A particle in a convex triangle

The vertices are A(0, 0), B(3, 1) and C(0, 3). Bound the lowest eigenvalue λ of the continuum −∇² with hard walls.

Bounds are rounded outwards (lower ones down, upper ones up), and mean energies are rounded up. Gaps come from the printed bounds.

Each side has a linear function d that vanishes on it, and a point's distance from it is d/|∇d|.

side | function | length | value at (1, 1) | length/distance
AB | d₁ = 3y − x | √10 | 2 | 5
BC | d₂ = 9 − 2x − 3y | √13 | 4 | 13/4
CA | d₃ = x | 3 | 1 | 3

The area is S = 4.5, the perimeter P = 9.7678, and the last column adds up to Q = 11.250. As d₁ + d₂ + 3d₃ = 9, the inradius is R ≤ 9/(√10 + √13 + 3) ≤ 0.9214. With j = 2.4048255… the first zero of J₀, the classical inequalities for convex regions give:

name | inequality | bound
Hersch | λ ≥ (π/2R)² | 2.906
Makai | λ ≥ (πP/4S)² | 2.906
Faber–Krahn | λ ≥ πj²/S | 4.037
Pólya–Szegő | λ ≤ j²Q/2S | 7.229
Pólya | λ ≤ (πP/2S)² | 11.63

Next, |∇ψ|² = (5/9)(∂xψ)² + (1/18)(2∂xψ − 3∂yψ)² + (1/18)(2∂xψ + 3∂yψ)². The longest chords in these directions are 3×(1, 0) (between B and (0, 1)), (9/11)×(2, −3) (between C and (18/11, 6/11)) and (9/13)×(2, 3) (between A and (18/13, 27/13)). On a chord t×v, the squared derivative along v costs at least π²/t², so λ ≥ π²(5/81 + 121/1458 + 169/1458) ≥ 2.572.

Barta's bound is the infimum of −∇²φ/φ for a positive φ. With φ = d₁ d₂ d₃ that ratio is

14/(d₁d₂) + 2/(d₁d₃) + 4/(d₂d₃).

Exact Bernstein coefficients on 20 triangles show it to be at least 3.48. At (0.9, 1.2), where d = (2.7, 3.6, 0.9), it is 3.498. This bound is below Faber–Krahn's.

Crouzeix–Raviart elements prove λ₂ ≥ 11.1, so Temple's bound is mean − variance/(11.1 − mean). The trial states are d₁d₂d₃ times a polynomial. The mean energy and variance below belong to the polynomial that is best for Temple, and Rayleigh's upper bound has its own.

degree | terms | mean | variance | Temple | Rayleigh | gap/Rayleigh | time
0 | 1 | 5.531 | 14.22 | 2.977 | 5.531 | 46% | 5 ms
1 | 3 | 5.463 | 12.195 | 3.299 | 5.461 | 40% | 6 ms
2 | 6 | 5.1641 | 0.355 | 5.104 | 5.143 | 0.76% | 7 ms
4 | 15 | 5.13537 | 0.00622 | 5.13432 | 5.13494 | 0.012% | 10 ms
6 | 28 | 5.1349074 | 0.00042 | 5.134836 | 5.134904 | 0.0013% | 20 ms
8 | 45 | 5.134903 | 0.00010 | 5.134886 | 5.134903 | 0.00033% | 30 ms

Lehmann–Goerisch with 331 quintic finite-element functions gives 5.13490261 ≤ λ ≤ 5.13490292.